An exciton in a dielectric quantum well

Both carriers lie in the midplane of a slab of width L = 2, with 4 times its surroundings' permittivity, so v = 1/r + 2Σ 0.6ⁿ/√(r² + 4n²) over n ≥ 1. In excitonic units the relative motion in the continuum plane has H = −½∇² + V, with V = −v. Enclose E, the lowest level with angular momentum m = 1.

Bounds are rounded outwards (lower ones down, upper ones up), and coefficients so as to lower each tangent and raise the parabola. Gaps and percentages come from the printed numbers.

On radial functions, with measure r dr, H = −½(d²/dr² + (1/r)d/dr) + 0.5/r² + V. Near 0, v ≈ 1/r + 0.9163, and far out v ≈ 4/r − 60/r³. Since V ≥ −4/r, the Coulomb level with no nodes, n = 3/2, gives E ≥ −4²/(2·1.5²) = −32/9. V is convex in 1/r, so it lies above its tangent at r = 1.6, −0.557 − 1.34/r. Hence E ≥ −0.557 − 1.34²/(2·1.5²) ≥ −0.957. V is concave in r², so it lies below the parabola −1.469 + 0.06711r² that touches at r = 2.3. Its frequency is ω = √0.13422, so E ≤ −1.469 + 2ω ≤ −0.736.

The positive function ψ = r (r + 3.4)^(2.312) exp(−(101/75)r) has
  Hψ/ψ = V − 10201/11250 + 1/r + (77503/18750)/(r + 3.4) − 1.516672/(r + 3.4)².
Interval arithmetic shows that this exceeds −0.913 everywhere, so by Barta's theorem E does too.
Some values, each from the unrounded v:
r | r·v | V | tangent | parabola | Hψ/ψ
0.06 | 1.05 | −17.6 | −22.9 | −1.47 | −0.755
0.2 | 1.18 | −5.91 | −7.26 | −1.47 | −0.789
0.5 | 1.45 | −2.90 | −3.24 | −1.45 | −0.843
1 | 1.85 | −1.85 | −1.90 | −1.40 | −0.892
2 | 2.43 | −1.22 | −1.23 | −1.20 | −0.910
3 | 2.81 | −0.936 | −1.00 | −0.865 | −0.900
5 | 3.24 | −0.647 | −0.825 | 0.209 | −0.883
10 | 3.66 | −0.366 | −0.691 | 5.24 | −0.873

Temple's E ≥ ⟨H⟩ − variance/(ρ − ⟨H⟩) needs a floor ρ under all but one level of m = 1. The tangent at r = 3.2, with n = 5/2, gives −0.279 − 1.973²/(2·2.5²) ≥ −0.591. That is used as ρ. The trial φ = r (1 + (13/30)r)exp(−1.1r) has Hφ = r (23/150 − (1573/6000)r)exp(−1.1r) + (V + 1/r)φ, so ⟨H⟩ ≈ 0.3787 − 1.2769 = −0.8982, the first term being kinetic, with variance 9.51e-4. Subtracting 9.51e-4/0.307 gives E ≥ −0.9013.

Lehmann's and Ritz's bounds from r (1 + (α − 2/3)r)exp(−αr), with a geometric sequence of α chosen afresh in each row. The moments (uncertified) are Ritz's, and the variance is that of the mixture with the highest Temple bound. Gaps are relative to the binding at the best upper bound.
functions | first α | ratio | ⟨r⟩ | ⟨v⟩ | variance | lower | upper | gap/binding | seconds, given the α
1 | 1.1 | – | 2.24 | 1.28 | 9.5e-4 | −0.9013 | −0.8981 | 0.0036 | 0.02
2 | 1.2 | 1.5 | 2.13 | 1.31 | 7.8e-5 | −0.90034 | −0.90014 | 2.2e-4 | 0.01
3 | 1.2 | 1.2 | 2.11 | 1.32 | 1.8e-5 | −0.900292 | −0.900260 | 3.6e-5 | 0.02
5 | 1 | 1.2 | 2.11 | 1.32 | 4.9e-8 | −0.90027001 | −0.90026985 | 1.8e-7 | 0.02

So −0.90027001 ≤ E ≤ −0.90026985. Half of the variance comes from r < 3.7 with one function, and from r < 1.4 with 5. Relative to the binding energy, the earlier lower bounds fall short of the best upper one by 295% (Coulomb), 6.3% (tangent) and 1.4% (Barta).

Some low levels:
m, level | tangent | parabola | lower | upper
0, 1 | −2.915 | −1.351 | −2.89068 | −2.89067
1, 1 | −0.957 | −0.736 | −0.90028 | −0.90026
0, 2 | −0.957 | −0.482 | −0.84707 | −0.84706
2, 1 | −0.591 | −0.482 | −0.56090 | −0.56089
1, 2 | −0.591 | −0.339 | −0.50471 | −0.50470
0, 3 | −0.591 | −0.248 | −0.47633 | −0.47632
So 2p lies at least 0.0531 below 2s, with which 1/r makes it degenerate. The first two s levels' upper bounds give binding energies in the ratio 3.4, against 9 for 1/r.